Ising model on the body-centred tetragonal lattice, with J₁, J₂, J₃, J₄ and J₅

The infinite body-centred tetragonal lattice consists of the integer points (x, y, z) with all three coordinates even or all odd, with metric R² = x² + y² + 3z². Each site has a spin σ = ±1, and H = Σ J σᵢσⱼ, counting each pair once, with couplings labelled by symmetry class.

class | R² | example | pairs per site
1 | 4 | (0,0,0) to (2,0,0) | 2
2 | 5 | (0,0,0) to (1,1,1) | 4
3 | 8 | (0,0,0) to (2,2,0) | 2
4 | 12 | (0,0,0) to (0,0,2) | 1
5 | 13 | (0,0,0) to (3,1,1) | 8

Bound the ground-state energy per site, E₀, for (J₁, J₂, J₃, J₄, J₅) = (6, 5, 4, −2, −1), (−20, −11, 12, 10, 9), (8, −4, 6, −4, 1), (−6, 2, 3, 1, −1) and (3, 1, 1, −1, 1).

With spatial averages C = ⟨σᵢσⱼ⟩, the energy per site is E = 2J₁C₁ + 4J₂C₂ + 2J₃C₃ + J₄C₄ + 8J₅C₅. An inequality that holds in every state of a small cluster can be averaged over all the cluster's symmetry images. That makes it a linear constraint on these moments in any configuration, periodic or not. Below, a, b, c, … are the values on a cluster's sites, in order, and brackets give the classes of their pairs. Each step adds a constraint that the last optimum violates, and minimizes E again. The steps were picked from a wider search, with the final certificate known.

For (6, 5, 4, −2, −1), E = 12C₁ + 20C₂ + 8C₃ − 2C₄ − 8C₅. Term by term, E ≥ −50 at the moments (C₁, C₂, C₃, C₄, C₅) = (−1, −1, −1, 1, 1).
On the triangle a (0,0,0), b (2,0,0), c (1,1,1) [ab in class 1; ac, bc in 2], ⟨(a+b+c)²⟩ = 3 + 2C₁ + 4C₂ ≥ 1, as the sum is odd, so L₁ = 1 + C₁ + 2C₂ ≥ 0. It was −2 at the last optimum; now linear programming gives E ≥ −30 at (−1, 0, −1, 1, 1).
On the triangle a (0,0,0), b (0,2,0), c (3,1,1) [ab in 1; ac, bc in 5], (a+b−c)² ≥ 1 gives L₂ = 1 + C₁ − 2C₅ ≥ 0. It was −2; now E ≥ −26 at (1, −1, −1, 1, 1).
On (0,0,0), (2,2,0), (1,1,1) [ac, bc in 2; ab in 3], (a+b+c)² ≥ 1 gives L₃ = 1 + 2C₂ + C₃ ≥ 0. It was −2; now E ≥ −22 at (−1, 0, −1, 1, 0).
On (0,0,0), (2,0,0), (0,2,0) [ab, ac in 1; bc in 3], (a+b+c)² ≥ 1 gives L₄ = 1 + 2C₁ + C₃ ≥ 0. It was −2; now E ≥ −18 at (−1/3, −1/3, −1/3, 1, 1/3).
On a (0,0,0), b (2,0,0), c (0,2,0), d (2,2,0), e (1,1,1) [ab, ac, bd, cd in 1; ae, be, ce, de in 2; ad, bc in 3], ⟨(a+b+c+d+e)²⟩ = 5 + 8C₁ + 8C₂ + 4C₃ ≥ 1, so L₅ = 1 + 2C₁ + 2C₂ + C₃ ≥ 0. It was −2/3; now E ≥ −16 at (0, −1/2, 0, 1, 1/2).
The certificate is E + 16 = 2L₁ + 4L₂ + 5L₃ + 3L₅ + 2(1 − C₄), in which no term is negative. From above, a search of periodic cells suggests σ = −1 only where 3x − y ≡ 0, 2 mod 8 (4-site cell). Per cell 4 of 8, 12 of 16, 4 of 8, 0 of 4 and 8 of 32 pairs are antiparallel, which matches the optimum, so E₀ = −16.
Relative to the ordering energy (a uniformly random configuration’s energy minus this one’s), 16, the gap went 213%, 88%, 63%, 38%, 13%, 0, and dropping one constraint reopens it to 13% (L₁), 25% (L₂), 63% (L₃) or 13% (L₅). For general couplings the multipliers are 2J₂ − 2J₃ on L₁, −4J₅ on L₂, J₂ + J₃ − J₁ − 2J₅ on L₃, J₁ − J₂ + J₃ + 2J₅ on L₅ and −J₄ on (1 − C₄). Varying J₃ alone, the proof holds for 1 ≤ J₃ ≤ 5.

For (−20, −11, 12, 10, 9), E = −40C₁ − 44C₂ + 24C₃ + 10C₄ + 72C₅. With L₁ to L₅, E ≥ −190 at (1, 1, −1, −1, −1).
On (−2,0,0), (0,0,0), (1,1,1) [ab in 1; bc in 2; ac in 5], (a−b+c)² ≥ 1 gives L₆ = 1 − C₁ − C₂ + C₅ ≥ 0. It was −2; now E ≥ −106 at (0, 0, −1, −1, −1).
On (0,0,0), (3,1,1), (1,3,1) [bc in 3; ab, ac in 5], (a+b+c)² ≥ 1 gives L₇ = 1 + C₃ + 2C₅ ≥ 0. It was −2; now E ≥ −78 at (0, 1, −1, −1, 0).
On the sites of L₃, (a+b−c)² ≥ 1 gives L₈ = 1 − 2C₂ + C₃ ≥ 0. It was −2; now E ≥ −74 at (1, 0, −1, −1, 0).
On the sites of L₄, (b+c−a)² ≥ 1 gives L₉ = 1 − 2C₁ + C₃ ≥ 0. It was −2; now E ≥ −70 at (1/3, 1/3, −1/3, −1, −1/3).
On (0,0,0), (3,1,1), (0,0,2) [ac in 4; ab, bc in 5], (a+b+c)² ≥ 1 gives L₁₀ = 1 + C₄ + 2C₅ ≥ 0. It was −2/3; now E ≥ −190/3 at (1/3, 1/3, −1/3, −1/3, −1/3).
On a (0,0,0), b (1,1,1), c (3,1,1), d (1,3,1), e (0,0,2) [bc, bd in 1; ab, be in 2; cd in 3; ae in 4; ac, ad, ce, de in 5], ⟨(a−b+c+d+e)²⟩ = 5 − 4C₁ − 4C₂ + 2C₃ + 2C₄ + 8C₅ ≥ 1, so L₁₁ = 2 − 2C₁ − 2C₂ + C₃ + C₄ + 4C₅ ≥ 0. It was −4/3; now E ≥ −50 at (1/3, 1/3, −1/3, 1, −1/3).
The certificate is E + 50 = 4L₈ + 2L₉ + 18L₁₁ + 8(1 − C₄). Take σ = −1 only where y ≡ 0, 1, 2 mod 6 (6-site cell). Per cell 4 of 12, 8 of 24, 8 of 12, 0 of 6 and 32 of 48 pairs are antiparallel, which matches the optimum, so E₀ = −50.
Relative to the ordering energy, 50, the gap went 280%, 112%, 56%, 48%, 40%, 27%, 0, and dropping one constraint reopens it to 16% (L₈), 8.0% (L₉) or 27% (L₁₁). The simpler choice of σ = −1 only where x − y ≡ 0, 2 mod 8 (4-site cell) has moments (0, 1/2, 0, 1, −1/2), so the certificate's nonzero term is L₉ = 1, and it lies 2·1 = 2 above the lower bound.

For (8, −4, 6, −4, 1), E = 16C₁ − 16C₂ + 12C₃ − 4C₄ + 8C₅. With L₁ to L₁₁, E ≥ −32 at (−1, 1, 1, 1, −1).
On the sites of L₁, (a+b−c)² ≥ 1 gives L₁₂ = 1 + C₁ − 2C₂ ≥ 0. It was −2; now E ≥ −64/3 at (−1/3, 1/3, −1/3, 1, −1/3).
On the sites of L₅, ⟨(a+b+c+d−e)²⟩ = 5 + 8C₁ − 8C₂ + 4C₃ ≥ 1, so L₁₃ = 1 + 2C₁ − 2C₂ + C₃ ≥ 0. It was −2/3; now E ≥ −16 at (−1, 0, 1, 1, −1).
The certificate is E + 16 = 4L₇ + 8L₁₃ + 4(1 − C₄). Take σ = −1 only where x − y ≡ 0, 2 mod 8 (4-site cell). Per cell 4 of 8, 4 of 16, 4 of 8, 0 of 4 and 24 of 32 pairs are antiparallel, and the moments are (0, 1/2, 0, 1, −1/2), so E₀ = −16.
Relative to the ordering energy, 16, the gap went 100%, 33%, 0, and dropping one constraint reopens it to 25% (L₇) or 33% (L₁₃). The simpler choice of σ = −1 only where x − z ≡ 0 mod 4 (2-site cell) has moments (0, 0, −1, −1, 0), so the certificate's nonzero term is 1 − C₄ = 2, and it lies 4·2 = 8 above the lower bound.

For (−6, 2, 3, 1, −1), E = −12C₁ + 8C₂ + 6C₃ + C₄ − 8C₅. With L₁ to L₁₃, E ≥ −23 at (1, −1, 1, −1, 1).
On the sites of L₆, (b+c−a)² ≥ 1 gives L₁₄ = 1 − C₁ + C₂ − C₅ ≥ 0. It was −2; now E ≥ −67/5 at (1/5, −1/5, −3/5, −1, 3/5).
On the sites of L₇, (b+c−a)² ≥ 1 gives L₁₅ = 1 + C₃ − 2C₅ ≥ 0. It was −4/5; now E ≥ −37/3 at (1/3, −1/3, −1/3, −1, 1/3).
On the sites of L₁₀, (a−b+c)² ≥ 1 gives L₁₆ = 1 + C₄ − 2C₅ ≥ 0. It was −2/3; now E ≥ −35/3 at (1/3, −1/3, −1/3, −1/3, 1/3).
On the sites of L₁₁, ⟨(a+b−c−d+e)²⟩ = 5 − 4C₁ + 4C₂ + 2C₃ + 2C₄ − 8C₅ ≥ 1, so L₁₇ = 2 − 2C₁ + 2C₂ + C₃ + C₄ − 4C₅ ≥ 0. It was −4/3; now E ≥ −31/3 at (1/3, −1/3, −1/3, 1, 1/3).
The certificate is E + 31/3 = (4/3)L₃ + (10/3)L₉ + (8/3)L₁₄ + (4/3)L₁₇ + (1/3)(1 − C₄). Take σ = −1 only where y ≡ 0 mod 3 (3-site cell). Per cell 2 of 6, 8 of 12, 4 of 6, 0 of 3 and 8 of 24 pairs are antiparallel, which matches the optimum, so E₀ = −31/3.
Relative to the ordering energy, 31/3, the gap went 123%, 30%, 19%, 13%, 0, and dropping one constraint reopens it to 6.5% (L₃), 65% (L₉), 26% (L₁₄) or 13% (L₁₇). As C₅ = 1/3 + (1/6)L₃ + (1/6)L₉ + (1/3)L₁₄ − (1/3)L₁₇ − (1/3)(1 − C₄), any configuration within ε of E₀ has 1/3 − ε ≤ C₅ ≤ 1/3 + (1/8)ε.

For (3, 1, 1, −1, 1), E = 6C₁ + 4C₂ + 2C₃ − C₄ + 8C₅. With L₁ to L₁₇, E ≥ −13 at (−1, 0, 1, 1, −1).
On the sites of L₂, (a+b+c)² ≥ 1 gives L₁₈ = 1 + C₁ + 2C₅ ≥ 0. It was −2; now E ≥ −7 at (0, −1/2, 0, 1, −1/2).
On a (0,−2,0), b (2,−2,0), c (0,0,0), d (2,0,0), e (0,2,0), f (2,2,0), g (−1,−1,1), k (1,−1,1), l (3,−1,1), m (−1,1,1), o (1,1,1), p (3,1,1), add these lines, whose means follow the arrows:
  4(cd + ko) + 2(ab + ac + bd + ce + df + ef + gk + gm + kl + lp + mo + op) → 32C₁
  4(ck + co + dk + do) + 2(ag + ak + bk + bl + cg + cm + dl + dp + em + eo + fo + fp) → 40C₂
  2(ad + bc + cf + de + go + km + kp + lo) → 16C₃
  2(ao + bo + cl + cp + dg + dm + ek + fk) + al + am + bg + bp + eg + ep + fl + fm → 24C₅
Over 2¹² states the least sum is −16, so L₁₉ = 2 + 4C₁ + 5C₂ + 2C₃ + 3C₅ ≥ 0. It was −2; now E ≥ −11/2 at (−1/4, 1/8, −1/4, 1, −3/8).
On a (0,0,0), b (2,0,0), c (0,2,0), d (2,2,0), e (−1,−1,1), f (1,−1,1), g (3,−1,1), k (−1,1,1), l (1,1,1), m (3,1,1), o (1,3,1), p (0,0,2), r (2,0,2), s (0,2,2), t (2,2,2), add:
  6fl + 4(ab + ac + bd + cd + ek + gm + kl + lm + pr + ps + rt + st) + 2(ef + fg + lo) → 60C₁
  3(ck + cl + dl + dm + ks + ls + lt + mt) + 2(af + ak + al + bf + bl + bm + co + do + fp + fr + kp + lp + lr + mr + os + ot) → 56C₂
  4(ad + bc + fk + fm + pt + rs) + 2(el + gl + ko + mo) → 32C₃
  4(am + bk + kr + mp) + 3(cf + cm + df + dk + fs + ft + kt + ms) + 2(ag + ao + be + bo + ce + dg + er + es + gp + gt + op + or) → 64C₅
  2(fo + km) − 4eg → 0, in a further class 6′, with R² = 16
Over 2¹⁵ states the least sum is −36, so L₂₀ = 9 + 15C₁ + 14C₂ + 8C₃ + 16C₅ ≥ 0. It was −1; now E ≥ −16/3 at (−1/2, 1/12, 1/6, 1, −1/4).
The certificate is E + 16/3 = (13/6)L₁₈ + (1/3)L₁₉ + (1/6)L₂₀ + (1 − C₄). Take σ = −1 only at (0,−4,0), (2,−2,0), (−2,0,0), (0,0,0), (4,0,0), (0,2,0), (−4,4,0), (−2,4,0), (0,6,0), (0,8,0), (1,−1,1), (−1,1,1), with periods (0,0,2), (3,3,1), (8,−8,0) (24-site cell). Per cell 36 of 48, 44 of 96, 20 of 48, 0 of 24 and 120 of 192 pairs are antiparallel, which matches the optimum, so E₀ = −16/3.
Relative to the ordering energy, 16/3, the gap went 144%, 31%, 3.1%, 0, and dropping one constraint reopens it to 48% (L₁₈), 3.1% (L₁₉) or 3.1% (L₂₀). For general couplings the multipliers are (2J₁ − 2J₂ − 4J₅)/3 on L₁₃, (9J₁ − J₂ − 19J₃ + 6J₅)/6 on L₁₈, (5J₁ + 3J₂ − 7J₃ − 10J₅)/3 on L₁₉, (5J₃ + 6J₅ − 3J₁ − J₂)/6 on L₂₀ and −J₄ on (1 − C₄). Varying J₅ alone, the proof holds for 5/6 ≤ J₅ ≤ 1. Below 5/6 the structure is beaten by σ = −1 only where x − y ≡ 0 mod 4 (2-site cell), with moments (−1, 0, 1, 1, 0).

The searches whose results were kept took 3 s.